Exactly solvable pieces for the spin-1 Heisenberg model on a bond-depleted body-centred cubic lattice, J = (1/4, 1/3, 1)

Spins 1 sit on an infinite body-centred cubic lattice with 3/8 of its bonds removed. Its 3D cell has four sites (A, B1, B2, C), and B1(0,0,1) is B1 shifted by (0,0,1) cells. Each cell's ten bonds form three symmetry classes:
class 1, J₁ = 1/4: A–B1, A–B1(0,0,1), A–B1(−1,−1,0), A–B2, A–B2(0,0,−1), A–B2(1,1,0) (making sheets)
class 2, J₂ = 1/3: A–B1(0,−1,0), A–B2(0,1,0) (making three-site paths)
class 3, J₃ = 1: B1–C, B2–C(−1,0,1) (making three-site paths)
H = Σ J Sᵢ·Sⱼ counts each bond once, with ħ = 1. Bound the ground-state energy per site, e.

Decimal bounds are rounded outwards (lower ones down, upper ones up). Gaps and percentages come from the printed numbers.

Let cₖ be the mean of ⟨S·S⟩ over class k. The classes have 3/2, 1/2 and 1/2 bonds per site, so e = (3/8)c₁ + (1/6)c₂ + (1/2)c₃. An operator inequality on a small piece, averaged over its symmetry copies, constrains c₁, c₂ and c₃ in any state. Minimizing e under such constraints gives a lower bound. A piece's sites are numbered as listed, and a sum of spins shares its letter with its quantum number.

Single bonds allow −2 ≤ c₁, c₂, c₃ ≤ 1, so e ≥ −25/12, with the optimum c = (−2, −2, −2).

Stars.
(a) On the two-arm star {C, B1, B2(1,0,−1)}, K = S₂+S₃ and T = S₁+K give S₁·K = (1/2)T(T+1) − (1/2)K(K+1) − 1, with minimum −3 at (K, T) = (2, 1) (next −2 at (1, 0), then −1 at (1, 1) and (2, 2)). Its two bonds of class 3 give 2c₃ ≥ −3, which the last optimum's −4 violates.
(b) On the four-arm star {B1, A, C, A(0,1,0), A(0,0,−1)}, K = S₂+S₃+S₄+S₅ and T = S₁+K give S₁·K = (1/2)T(T+1) − (1/2)K(K+1) − 1, with minimum −5 at (K, T) = (4, 3) (next −4 at (3, 2), then −3 at (2, 1)). Its bonds 1–2, 1–5 (class 1), 1–4 (class 2) and 1–3 (class 3) give 2c₁ + c₂ + c₃ ≥ −5, which the last optimum's −8 violates.
(c) On the five-arm star {B1, A, C, A(0,1,0), A(0,0,−1), A(1,1,0)}, K = S₂+…+S₆ and T = S₁+K give S₁·K = (1/2)T(T+1) − (1/2)K(K+1) − 1, with minimum −6 at (K, T) = (5, 4) (next −5 at (4, 3), then −4 at (3, 2)). Its bonds 1–2, 1–5, 1–6 (class 1), 1–4 (class 2) and 1–3 (class 3) give 3c₁ + c₂ + c₃ ≥ −6, which the last optimum's −10 violates.
By (a), (b) and (c), e = (1/6)(2c₃) + (1/8)(2c₁ + c₂ + c₃) + (1/24)(3c₁ + c₂ + c₃) ≥ −1/2 − 5/8 − 1/4 = −11/8, now at c = (−1, −3/2, −3/2).

Complete multipartite pieces.
(d) On the square {A, A(1,0,0), B1(0,−1,0), B2(1,1,0)} (opposite corners first), K = S₁+S₂, L = S₃+S₄ and T = K+L give K·L = (1/2)T(T+1) − (1/2)L(L+1) − (1/2)K(K+1), with minimum −6 at (K, L, T) = (2, 2, 0) (next −5 at (2, 2, 1)). Its bonds 1–4, 2–3 (class 1) and 1–3, 2–4 (class 2) give 2c₁ + 2c₂ ≥ −6, which the last optimum's −5 satisfies.
They gain nothing, as c = (−1, −3/2, −3/2) still satisfies both inequalities kept for these pieces. The other is 4c₁ ≥ −6, from equal weights on the square {A, A(0,0,1), B2, B1(0,0,1)} (opposite corners first).

Trial states give upper bounds.
Put B1 and B2 down and A and C up in every cell. Then 6 of 6, 2 of 2 and 2 of 2 bonds are antiparallel, so c = (−1, −1, −1) and e ≤ −25/24 < −1.0416.
On each antiparallel bond of class 3, with i up and j down, now apply exp(−2iθ SˣᵢSʸⱼ), and write s = sin θ, u = cos θ. These gates commute, and a partner of spin S shortens a site's mean spin by u^(2S). Summing 2S over a site's partners gives m = 0 (A), 2 (B1, B2) and 4 (C). With g = uᵐ⁻¹, a gated bond's ⟨S·S⟩ is multiplied by gᵢgⱼ + s(gᵢ + gⱼ), and any other's by u^(2S) for each partner that its ends don't share:
  c₁ = −u²
  c₂ = −u²
  c₃ = −u⁴ − su − su³
At s = 0.27, c ≈ (−0.9271, −0.9271, −1.3605) and e ≤ −1.1824.

Each row keeps the pieces above it, except in the last column. Gaps run from the exact fractions above to the −1.1824 of the gated state, relative to its magnitude.
pieces added | inequalities kept for these pieces (the strongest for each left side) | e ≥ | gap | e ≥ from these and single bonds
single bonds | 6 | −2.0834 | 76% | −2.0834
stars | 14 | −1.3750 | 16% | −1.3750
complete multipartite pieces | 2 | −1.3750 | 16% | −1.8125
The last column also rests on:
  for complete multipartite pieces, e = (1/2)c₃ + (1/12)(2c₁ + 2c₂) + (5/96)(4c₁) ≥ −1 − 1/2 − 5/16 = −29/16
Of the inequalities kept in all rows together, eleven aren't printed above, as no bound in the table needs them.

So −1.3750 ≤ e ≤ −1.1824. The gated state leaves slack 0.2790 in (a), 0.8582 in (b) and 0.9311 in (c). Multiplied by 1/6, 1/8 and 1/24, that is 24%, 56% and 20% of the gap of 0.1926. With e ≤ −1.1824, single bonds and the lettered inequalities force −1.912 ≤ c₁ ≤ −0.264; −1.500 ≤ c₃ ≤ −0.934.

Varying J₂ alone also uses:
  c₂ + c₃ ≥ −3, from equal weights on the two-arm star {B1, C, A(0,1,0)}
  c₁ + 2c₂ ≥ −4, from equal weights on the three-arm star {A, B1, B1(0,−1,0), B2(0,1,0)}
  3c₁ + c₃ ≥ −5, from equal weights on the four-arm star {B1, A, C, A(0,0,−1), A(1,1,0)}
The bound is then a broken line:
J₂ | optimal c | e ≥
0 to 1/4 | (−7/6, −1, −3/2) | −19/16 − (1/2)J₂
1/4 to 2 | (−1, −3/2, −3/2) | −9/8 − (3/4)J₂